Bazley's bounds for two electrons on a 4-sphere

Two electrons on the surface of a 4-sphere in ℝ⁵ have H = −½(∇₁² + ∇₂²) + V, with V = 20/r along the chord r, for unit radius. For a radius of 20 bohr the energy is E/400 hartree. E is the lowest level of symmetry ³Pᵉ, whose states are functions of r times x₁y₂ − x₂y₁.

Bounds are rounded outwards (lower ones down, upper ones up). Gaps and other percentages come from the printed numbers.

Write the state as f(r) times the free state with orbital momenta 1 and 1. On f, H = 4 + K + V, and means ⟨…⟩ have the weight r⁵(4 − r²)² on [0, 2]. Here Krᵏ = ¼k(k + 10) rᵏ − k(k + 4) rᵏ⁻², so Kr² = −12 + 6r² and Kr⁴ = −32r² + 14r⁴. ⟨Krᵏ⟩ = 0 and ⟨r⟩ = 320/231 give ⟨r⁻¹⟩ = 16/21, ⟨r²⟩ = 2, ⟨r³⟩ = 1280/429, ⟨r⁴⟩ = 32/7, ⟨r⁵⟩ = 1024/143, ⟨r⁶⟩ = 80/7, ⟨r⁷⟩ = 4096/221, ⟨r⁸⟩ = 640/21 and ⟨r⁹⟩ = 16384/323.

K has eigenfunctions f₀ = 1, f₁ = 1 − (1/2)r² and f₂ = 1 − (7/6)r² + (7/24)r⁴, at 0, 6 and 14, and ⟨f₁²⟩ = ⟨1 − r² + (1/4)r⁴⟩ = 1 − 2 + 8/7 = 1/7 and ⟨f₂²⟩ = ⟨1 − (7/3)r² + (35/18)r⁴ − (49/72)r⁶ + (49/576)r⁸⟩ = 1 − 14/3 + 80/9 − 70/9 + 70/27 = 1/27. If P projects on the first n, Schwarz's inequality gives Bazley's V ≥ P(PV⁻¹P)⁻¹P. K plus this smaller operator is an n × n matrix with all other levels untouched, so its levels are lower bounds. V⁻¹ = r/20 needs
⟨f₀|r|f₀⟩ = ⟨r⟩ = 320/231
⟨f₀|r|f₁⟩ = ⟨r − (1/2)r³⟩ = 320/231 − 640/429 = −320/3003
⟨f₁|r|f₁⟩ = ⟨r − r³ + (1/4)r⁵⟩ = 320/231 − 1280/429 + 256/143 = 192/1001
⟨f₀|r|f₂⟩ = ⟨r − (7/6)r³ + (7/24)r⁵⟩ = 320/231 − 4480/1287 + 896/429 = −64/9009
⟨f₁|r|f₂⟩ = ⟨r − (5/3)r³ + (7/8)r⁵ − (7/48)r⁷⟩ = 320/231 − 6400/1287 + 896/143 − 1792/663 = −3776/153153
⟨f₂|r|f₂⟩ = ⟨r − (7/3)r³ + (35/18)r⁵ − (49/72)r⁷ + (49/576)r⁹⟩ = 320/231 − 8960/1287 + 17920/1287 − 25088/1989 + 12544/2907 = 142400/2909907.
Normalized, V⁻¹ ≈ [[0.06926, −0.01410, −0.001846], [−0.01410, 0.06713, −0.01695], [−0.001846, −0.01695, 0.06606]], which is inverted before rounding.
n = 1 gives the level 20/(320/231) ≈ 14.438, but f₁ stays at 6, so only E − 4 ≥ 6.
For n = 2, inverting and adding K gives [[15.082, 3.167], [3.167, 21.561]], with lowest eigenvalue 18.3215 − √(3.2395² + 3.167²) ≈ 13.791 < 14, so E − 4 ≥ 13.791.
For n = 3, inverting and adding K gives [[15.190, 3.525, 1.329], [3.525, 22.745, 4.394], [1.329, 4.394, 30.301]], with lowest eigenvalue 13.791 < 24, so E − 4 ≥ 13.791.

From above, ⟨1/r − (1/2)r⟩ = 16/21 − 160/231 = 16/231 and ⟨1/r − r + (1/4)r³⟩ = 16/21 − 320/231 + 320/429 = 368/3003 give the Ritz matrix [[15.238, 3.665], [3.665, 23.156]], with lowest eigenvalue 19.197 − √(3.959² + 3.665²) ≈ 13.802. Here are the bounds on E − 4, with gaps relative to V's shift of this level, about 13.8.
n | lower | upper | gap
1 | 6.000 | 15.239 | 67%
2 | 13.791 | 13.803 | 0.087%
4 | 13.791325 | 13.791338 | 9.4×10⁻⁵%
8 | 13.7913299 | 13.7913319 | 1.4×10⁻⁵%
16 | 13.79133111 | 13.79133123 | 8.7×10⁻⁷%
32 | 13.7913311981 | 13.7913312021 | 2.9×10⁻⁸%
The last step divides the gap by (8.7×10⁻⁷)/(2.9×10⁻⁸) ≈ 30 ≈ 2^4.9, and 88% of the rest is the lower bound's, measured from the middle of the final enclosure. Even functions miss the cusp f′(0)/f(0) = 4. Inner projections and Rayleigh–Ritz on 6 powers of r, odd ones included (20 ms), give 13.79133120162 ≤ E − 4 ≤ 13.79133120163. Altogether 17.79133120162 ≤ E ≤ 17.79133120163.